Closed-form bounds for a C₁₄H₁₂ hydrocarbon with two hexagons in the Hubbard model

The molecule is C₁₄H₁₂, with the SMILES C=C1C=CC(=C)C2=C1C(=C)C=CC2=C. Its 14 carbons, numbered in that order, have one π orbital each, and the 15 bonds are 1–2–3–4–5–6, 7–8–9–10, 11–12–13–14, 2–8, 5–7, 7–13 and 9–11. The Hamiltonian is H = −t Σ hᵢⱼ + U Σ nᵢ↑nᵢ↓, where hᵢⱼ = Σσ (c†ᵢσ cⱼσ + h.c.) hops along a bond. Here t = 1 and U = 8, so energies are in units of t.

We bracket E₀, the lowest energy of this finite lattice model with 14 π electrons, from the bond graph and its spectrum. Working figures are rounded, while bounds come from interval arithmetic.

Bounds are rounded outwards (lower ones down, upper ones up), and working figures to the nearest. Gaps and percentages come from the printed bounds.

The graph is bipartite, with the seven atoms 1, 3, 5, 8, 10, 11 and 13 on one sublattice and seven on the other, so by Lieb's theorem the ground state has spin 0. Its adjacency matrix A has no zero eigenvalues, and the eigenvalues are ±x, where y = x² solves y⁷ − 15y⁶ + 83y⁵ − 215y⁴ + 268y³ − 146y² + 25y − 1 = 0. So x = 2.4605, 1.8019, 1.6996, 1.2470, 1, 0.4450 and 0.2391. Dropping the repulsion gives E₀ ≥ −2Σx ≥ −17.787.

At half filling the repulsion equals 4Σ(nᵢ − 1)². Give each atom all of its repulsion and half of each hop. Its d neighbours act as one orbital with hopping √d/2, so that star's lowest energy is 2 − √(4 + d). With four of degree 1, four of degree 2 and six of degree 3, E₀ ≥ −4×0.2361 − 4×0.4495 − 6×0.6458 = −6.6172.

Langer and Mattis's bound splits H − 28 by spin, into two copies of Tσ + 2Σsᵢ(nᵢσ − ½), where Tσ is one spin's hopping and sᵢ = 2nᵢ,−σ − 1 = ±1 is conserved. With s the diagonal matrix of those signs, each is at least −½tr√(A² + 4 − 2(As + sA)). Changing sign on one sublattice reverses only the last term, so by concavity it can be dropped:
E₀ ≥ 28 − tr√(A² + 4) ≈ 28 − 2(3.1708 + 2.6920 + 2.6246 + 2.3569 + 2.2361 + 2.0489 + 2.0142) = −6.2870, and the certified bound is E₀ ≥ −6.288.

Counting closed walks avoids the eigenvalues. From tr A² = 30, Jensen's inequality gives E₀ ≥ 28 − 14√(15/7 + 4) ≥ −6.699. The graph has 15 bonds, 22 two-bond paths, 30 three-bond paths, six three-armed stars and two 6-cycles, so tr A⁴ = 2×15 + 4×22 = 118 and tr A⁶ = 2×15 + 12×22 + 6×30 + 12×6 + 12×2 = 570. The Gauss rule with these moments of y = x² has nodes at the roots of 94y² − 555y + 397, 0.833 and 5.071, with weights 9.673 and 4.327. It can only overestimate √(y + 4), whose fourth derivative is negative, so E₀ ≥ −6.298, which recovers 98% of the 0.411 that Jensen lost.

For upper bounds, let the two spins fill the negative levels of −A with opposite staggered potentials ±Δ. At Δ = 3.7, with ω = √(x² + Δ²), each eigenvalue ±x contributes −x²/ω to the hopping energy and Δ/ω to the total staggered moment.

x | eigenvalues | ω | x²/ω | Δ/ω
2.4605 | 2 | 4.4434 | 1.3625 | 0.8327
1.8019 | 2 | 4.1154 | 0.7889 | 0.8991
1.6996 | 2 | 4.0717 | 0.7094 | 0.9087
1.2470 | 2 | 3.9045 | 0.3983 | 0.9476
1.0000 | 2 | 3.8328 | 0.2609 | 0.9654
0.4450 | 2 | 3.7267 | 0.0531 | 0.9928
0.2391 | 2 | 3.7077 | 0.0154 | 0.9979

The hopping energy is −7.1770, and the moment per atom is m = 0.93489. Each atom's double occupancy is (1 − mᵢ²)/4, and uneven moments only lower the total, so this spin-density wave's repulsion is at most 28(1 − m²) ≈ 3.5275, and E₀ ≤ −3.649. A self-consistent unrestricted determinant reaches −3.666, with |n↑ − n↓| = 0.97 (1, 6, 10, 14), 0.94 (3, 4, 11, 12) and 0.91 (2, 5, 7, 8, 9, 13) on the atoms in brackets.

A product of singlets puts the six-electron ground state on the hexagon {2, 3, 4, 5, 7, 8} (at most −2.0481) and the two-electron one on 9–10, 11–12 and 13–14 (4 − √20 = −0.4721 each), and leaves one electron on each of atoms 1 and 6. The other six bonds average to zero, so E₀ ≤ −3.464.

With the unrestricted determinant, −6.288 ≤ E₀ ≤ −3.666, a gap of 72% of that state's binding energy from separate atoms. The ground state is also a trial state at any other U′, with energy E₀ + (U′ − 8)D, where D = Σ⟨nᵢ↑nᵢ↓⟩. Langer and Mattis's bound is −10.993 at U′ = 3 and −2.177 at U′ = 27, so (−2.177 + 3.666)/19 ≤ D ≤ (−3.666 + 10.993)/5. The mean double occupancy D/14 therefore lies between 0.005 and 0.105.